Slowest relaxation of a stirred mixture of 3 species

N particles react by
2A ⇌ 2B, k = 8 forward, 18 back
A + B ⇌ 2C, k = 1 forward, 6 back
A + C ⇌ 2B, k = 8 forward, 6 back
at rates k·nn′/N, or k·n(n − 1)/N for like reactants. Bound the master equation's least nonzero decay rate Δ, over all compositions, as N → ∞.

All bounds are rounded outwards (lower ones down, upper ones up). The percentage width comes from the printed bounds.

Write dp/dt = −Hp/N. Detailed balance holds at A:B:C = 3:2:1, so H is similar to a sum of positive terms hᵢⱼ, one for each pair of particles. Two particles: H = [[16,0,−36], [0,8,−12], [−16,−8,48]] on AA,AC,BB; H = [[1,−12], [−1,12]] on AB,CC; and H = 0 on any other pair. So a pair term has norm at most 62.23.

Upper bounds. The fractions obey a′ = −16a² − ab − 8ac + 42b² + 6c², b′ = 16a² − ab + 16ac − 48b² + 6c², c′ = 2ab − 8ac + 6b² − 12c². Near an equilibrium, linear observables are eigenfunctions up to an error of order 1/√N, so each nonzero eigenvalue x of the linearized dynamics is at least Δ. Its matrix is minus the Jacobian. For example, by composition A:B:C,
3:2:1 has [[106,−165,12], [−110,195,−60], [4,−30,48]]/6, x(6x² − 349x + 2520) = 0, so Δ ≤ 8.4475.

Lower bounds. H² sums products of pair terms that coincide (≥ 0), share one particle (T) or are disjoint (R ≥ 0). If T + tR ≥ κH for n particles and some fixed t, averaging over the n-subsets of N particles gives T + tR(n − 3)/(N − 3) ≥ κH(N − 2)/(n − 2). For large N the left side is at most H², so Δ ≥ κ/(n − 2). For n = 3, κ is the least generalized eigenvalue away from the zero mode. On the class of connected states on which H acts:
AAA,AAB,AAC,ABB,ABC,ACC,BBB,BBC,BCC,CCC: H = [[48,0,0,−36,0,0,0,0,0,0], [0,18,0,0,0,−12,−108,0,0,0], [0,0,32,−12,0,0,0,−36,0,0], [−48,0,−16,50,0,0,0,0,−12,0], [0,0,0,0,9,0,−36,0,0,−36], [0,−2,0,0,0,28,0,−12,0,0], [0,−16,0,0,−8,0,144,0,0,0], [0,0,−16,0,0,−16,0,48,0,0], [0,0,0,−2,0,0,0,0,12,0], [0,0,0,0,−1,0,0,0,0,36]], T = [[1536,0,0,−1224,0,0,0,0,432,0], [0,1218,0,0,576,−396,−10584,144,0,0], [0,0,640,−312,0,0,0,−576,144,0], [−1632,0,−416,1442,0,0,0,576,−588,0], [0,384,0,0,232,0,−3492,0,0,−1152], [0,−66,0,0,0,524,216,−240,0,0], [0,−1568,0,0,−776,192,13824,0,0,288], [0,32,−256,192,0,−320,0,96,0,0], [96,0,32,−98,0,0,0,0,12,0], [0,0,0,0,−32,0,36,0,0,864]], (κ⁴ − 41κ³ − 56κ² + 9536κ + 10240)(κ⁵ − 129κ⁴ + 3160κ³ + 3784κ² − 458112κ + 39424) = 0, κ = −13.24
That proves nothing.

Lower bounds on Δ as n grows. Knabe's version uses only the n-particle gap ε and the pair term's norm, and the other columns are κ/(n − 2):
n | largest matrix | gap ε of H ≥ | Knabe (ε − 62.23)/(n − 2) | t = 0 | t = 1 | t = 100 | seconds
3 | 10 | 0.9657 | none | fails (≈ −13) | fails (≈ −13) | fails (≈ −13) | 0.01
4 | 15 | 3.611 | none | fails (≈ −10) | fails (≈ −5.7) | 0.638 | 0.01
5 | 21 | 6.956 | none | fails (≈ −4.6) | fails (≈ −1.9) | 8.385 | 0.01
7 | 36 | 16.56 | none | fails (≈ −2.1) | 0.855 | 8.418 | 0.02
10 | 66 | 38.33 | none | fails (≈ −0.63) | 3.26 | 8.431 | 0.03
15 | 136 | 94.3 | 2.46 | 0.319 | 6.31 | 8.4379 | 0.08
25 | 351 | 201.4 | 6.05 | 1.00 | 8.24 | 8.4422 | 0.6

So 8.4422 ≤ Δ ≤ 8.4475, a width of 0.063% of the upper bound. A worst state (uncertified) at n = 25, t = 100 has mean composition 49:32:19%, against 50:33:17% for the best equilibrium above.